Quantum energy of scalar vibrations on a three-dimensional net with coordination 6 at T = 1/2

The infinite net has sites A and B in each cell (r₁,r₂,r₃). The bonds are A–A(1,0,0), A–B, A–B(−1,0,0), A–B(−1,1,0), A–B(0,1,−1), B–B(0,0,1) and their translates, where a bare letter means cell 0. Each site has one displacement u, with mass 1. Bonds have energy ½κ(u − u′)², with κ = 1 on every bond. With ħ and Boltzmann's constant 1, bound W, the excess of the quantum over the classical mean energy per mode.

Bounds are rounded outwards (lower ones down, upper ones up), and the gaps between them come from the printed numbers.

W is the mean of g = T(y coth y − 1), y = √x, over the eigenvalues x = ω² of D, the matrix of force constants. As a sum of 2Tx/(x + ν²) over Matsubara frequencies ν, g(x) has derivatives of alternating sign. The largest absolute row sum of D is 12, so x ≤ 12.

Summing the squares in a row of Dᵏ gives the diagonal of D²ᵏ.
At A, D²: 6² + 6×1² = 42; D⁴: 42² + 2×12² + 4×11² + 2×2² + 22×1² = 2566; D⁶: 320² + 2×120² + 2×102² + 2×101² + 2×34² + 2×18² + 4×17² + 10×16² + 6×15² + 2×6² + 6×3² + 16×2² + 34×1² = 180660.
At B, D²: 6² + 6×1² = 42; D⁴: 42² + 4×12² + 2×11² + 2×2² + 24×1² = 2614; D⁶: 322² + 4×120² + 2×101² + 2×34² + 4×18² + 6×17² + 6×16² + 6×15² + 2×12² + 6×3² + 22×2² + 30×1² = 190374.

For k = 0, 1, …, the moments mₖ = ⟨xᵏ⟩ begin 1, 6, 42, 321, 2590, 21651, 185517, 1619141. The means of (12 − x)xᵏ begin 6, 30, 183, 1262, 9429, 74295.

A Gauss, Radau or Lobatto rule replaces the spectrum by a few weighted nodes with the same moments up to order K, fixing none, one or both ends of x's range as nodes. The others are the roots of a polynomial that is orthogonal under the weight which vanishes at those ends. The rule integrates a Hermite interpolant of g, whose remainder has one sign, so rules with a node at 0 give lower bounds and the others upper bounds.
K = 1: Lobatto gives (1/2) g(0) + (1/2) g(12), so W ≥ 0.617.
   Gauss gives g(6), so W ≤ 0.744.
K = 2: Radau gives (1/7) g(0) + (6/7) g(7), so W ≥ 0.716.
   Radau gives (6/7) g(5) + (1/7) g(12) ≈ 0.5519 + 0.1765, so W ≤ 0.729.
K = 3: Lobatto gives (11/122) g(0) + 0.83356 g(61/10) + (9/118) g(12) ≈ 0 + 0.6274 + 0.0942, so W ≥ 0.7216.
   Gauss, from the roots of 2x² − 23x + 54, gives 0.44923 g((23 − √97)/4) + 0.55077 g((23 + √97)/4) ≈ 0.20493 + 0.51892, so W ≤ 0.7239.
K = 4: Radau, from the roots of 54x² − 686x + 1913, gives (65/1913) g(0) + 0.513674 g(4.13372) + 0.452348 g(8.56998) ≈ 0 + 0.283566 + 0.439746, so W ≥ 0.72331.
   Radau, from the roots of 66x² − 694x + 1457, gives 0.365592 g(2.89827) + 0.60972 g(7.6169) + (65/2633) g(12) ≈ 0.149782 + 0.543285 + 0.030499, so W ≤ 0.72357.
K = 5: Lobatto, from the roots of 4371x² − 51924x + 132863, gives 0.02468 g(0) + 0.45097 g(3.7300) + 0.5126966 g(8.149216) + 0.011651 g(12) ≈ 0 + 0.228693 + 0.480312 + 0.014394, so W ≥ 0.723399.
   Gauss, from the roots of 15x³ − 246x² + 1169x − 1497, gives 0.18796429 g(2.0647970) + 0.46579231 g(5.4239094) + 0.34624340 g(8.9112936) ≈ 0.05723242 + 0.31989219 + 0.34632343, so W ≤ 0.723449.
K = 6: Radau, from the roots of 19461x³ − 360006x² + 2035551x − 3389201, gives 0.01451 g(0) + 0.30421267 g(2.9929276) + 0.410076 g(6.36731) + 0.271205 g(9.13861) ≈ 0 + 0.128116 + 0.319042 + 0.276271, so W ≥ 0.723429.
   Radau, from the roots of 39351x³ − 595434x² + 2541813x − 2825155, gives 0.134655 g(1.73738) + 0.4449481 g(4.819022) + 0.4154472 g(8.574950) + 0.00494995 g(12) ≈ 0.0351118 + 0.2781660 + 0.4040442 + 0.0061154, so W ≤ 0.723438.

Gaps are relative to the last row's midpoint, W ≈ 0.723.
K | W ≥ | W ≤ | gap/W
6 | 0.7234294 | 0.7234375 | 0.0011%
7 | 0.7234321 | 0.7234338 | 0.00024%
8 | 0.72343316 | 0.72343341 | 3.5×10⁻⁵%
These rules and 16 exact moments took 0.05 s. The Wigner–Kirkwood series begins 1 − 7/15 + 107/315 − 37/135 ≈ 0.5989. Over a range of T, K = 8 gives:
T | W ≥ | W ≤
2 | 0.243024 | 0.243025
1 | 0.450512 | 0.450513
1/2 | 0.723433 | 0.723434
1/4 | 0.944851 | 0.944907
1/8 | 1.06813 | 1.06864

Taking diagonal elements on A alone, with moments 1, 6, 42, 320, 2566, 21276, …, bounds its kinetic energy per coordinate: 0.61162843 ≤ ⟨p²/2m⟩ ≤ 0.61162856, where classically it is 1/4.